13 repelling beads joined by 18 springs

Classical beads a to m move in a plane. Each of the springs ab, ah, ai, bc, bg, bj, cd, ce, ef, ek, fg, fm, gh, gj, hi, ij, jk, kl has the energy r²/2, and each of the 78 pairs of beads adds −ln r, r being their distance. Springs can cross. Enclose the lowest energy E₀.

Bounds are rounded outwards (lower ones down, upper ones up), the best c down, and energies in other dimensions up. Unless stated otherwise, gaps come from the printed bounds, and shares of the gap are rounded so that they add up.

For any w > 0, −ln r ≥ m(w) − wr²/2 with m = (1 + ln w)/2, and equality at w = 1/r². Giving each pair a weight w leaves Σ m(w) plus a quadratic form in the positions, with the matrix Ω = L − L(w), where L is the springs' graph Laplacian and L(w) that of the weights. So Ω ⪰ 0 proves E₀ ≥ Σ m(w).

Equal weights. The degrees are 3, 4, 3, 1, 3, 3, 4, 3, 3, 4, 3, 1, 1, and det(λ − L) = λ(λ⁴ − 10λ³ + 32λ² − 38λ + 13)(λ⁴ − 13λ³ + 56λ² − 89λ + 34)². Its lowest nonzero root, 0.5479, must cover the eigenvalue 13w of L(w), so w = 0.04214 (rounded down) and E₀ ≥ −84.51.

Paths. There are 18, 27, 24, 9 pairs at graph distances D = 1, 2, 3, 4. Try w = c/D². By Cauchy–Schwarz a pair's r² is at most D times the sum of r² along a shortest path, so it loads each spring there by c/D, shared equally among such paths. The loads, divided by c, are
bc fg jk: 1 + 5/2 + 6/3 + 2/4 = 6
ce ef ek: 1 + 4/2 + 5/3 + 2/4 = 5.1667
cd fm kl: 1 + 2/2 + 5/3 + 4/4 = 4.6667
ab gh ij: 1 + 3/2 + 4/3 + 2/4 = 4.3333
bg bj gj: 1 + 3/2 + 3/3 + 1/4 = 3.75
ah ai hi: 1 + 1/2 + 1/3 + 1/4 = 2.0833
Loads up to 1 keep Ω ⪰ 0, so c ≈ 0.1667. The unrounded c gives m ≈ −0.3959, −1.0890, −1.4945, −1.7822 and E₀ ≥ −88.44. Testing Ω directly allows c = 0.2557, for −71.75.

Free weights. E is convex in the Gram matrix of the beads, so its minimum in 12 dimensions is easy to find, and its unrounded distances give the best w, here rounded down.
pairs | D | r | w | m | r in 2D
ab gh ij | 1 | 2.181 | 0.21 | −0.2803 | 2.20–2.34
ah ai hi | 1 | 1.205 | 0.689 | 0.3137 | 0.95–1.40
bc fg jk | 1 | 2.726 | 0.134 | −0.5050 | 2.47–3.31
bg bj gj | 1 | 1.610 | 0.385 | 0.0227 | 1.27–1.97
cd fm kl | 1 | 2.154 | 0.215 | −0.2686 | 2.18–2.19
ce ef ek | 1 | 2.264 | 0.195 | −0.3174 | 1.12–2.58
ac fh ik | 2 | 4.824 | 0.0429 | −1.0744 | 4.54–5.64
ag aj bh bi gi hj | 2 | 2.588 | 0.149 | −0.4519 | 1.83–3.06
bd gm jl | 2 | 4.670 | 0.0458 | −1.0417 | 4.36–5.50
be eg ej | 2 | 3.140 | 0.101 | −0.6463 | 2.19–3.14
bf bk cg cj fj gk | 2 | 3.679 | 0.0738 | −0.8032 | 2.70–4.22
cf ck fk | 2 | 3.790 | 0.0696 | −0.8325 | 3.17–4.80
de el em | 2 | 4.106 | 0.0593 | −0.9126 | 3.31–4.52
ad hm il | 3 | 6.556 | 0.0232 | −1.3818 | 6.09–7.83
ae eh ei | 3 | 5.215 | 0.0367 | −1.1525 | 4.53–5.21
af ak ch ci fi hk | 3 | 5.276 | 0.0359 | −1.1635 | 4.30–6.32
bl bm dg dj gl jm | 3 | 5.761 | 0.0301 | −1.2516 | 4.84–6.37
cl cm df dk fl km | 3 | 5.607 | 0.0318 | −1.2241 | 4.76–6.93
al am dh di hl im | 4 | 7.177 | 0.0194 | −1.4712 | 6.10–8.50
dl dm lm | 4 | 7.070 | 0.02 | −1.4560 | 5.84–9.01
Ω has the diagonal 0.901, 2.233, 1.991, 0.454, 1.824, 1.991, 2.233, 0.901, 0.901, 2.233, 1.991, 0.454, 0.454, and exact elimination finds only the positive pivots 0.901, 1.54, 1.54, 0.09, 0.376, 1.35, 1.34, 0.441, 0.294, 0.03, 0.02, 0.0004. So E₀ ≥ −66.80. Weights of 14 digits (<0.01 s) give −66.74, and with the best of 150 descents in 2D,
−66.74 ≤ E₀ ≤ −64.36.

Relative to the spring energy, which the virial theorem fixes at 39, the gap is 52% with equal weights, 62% with paths, 19% with the best c and 6.1% with free weights. The relaxed optimum spans 3 dimensions (numerically), with Σx² = 61.0, 34.2, 34.2 along its principal axes. The trial has Σx² = 75.8, 55.1. Of the gap, from unrounded values, 4.7% is the quadratic form Ω, and the tangents lose 95.3%, led by the rows of ce (15.4%), ag (11.1%) and bf (8.9%). The best energies found in 1D (−47.08) and in 3D (−66.73) obey the same bound.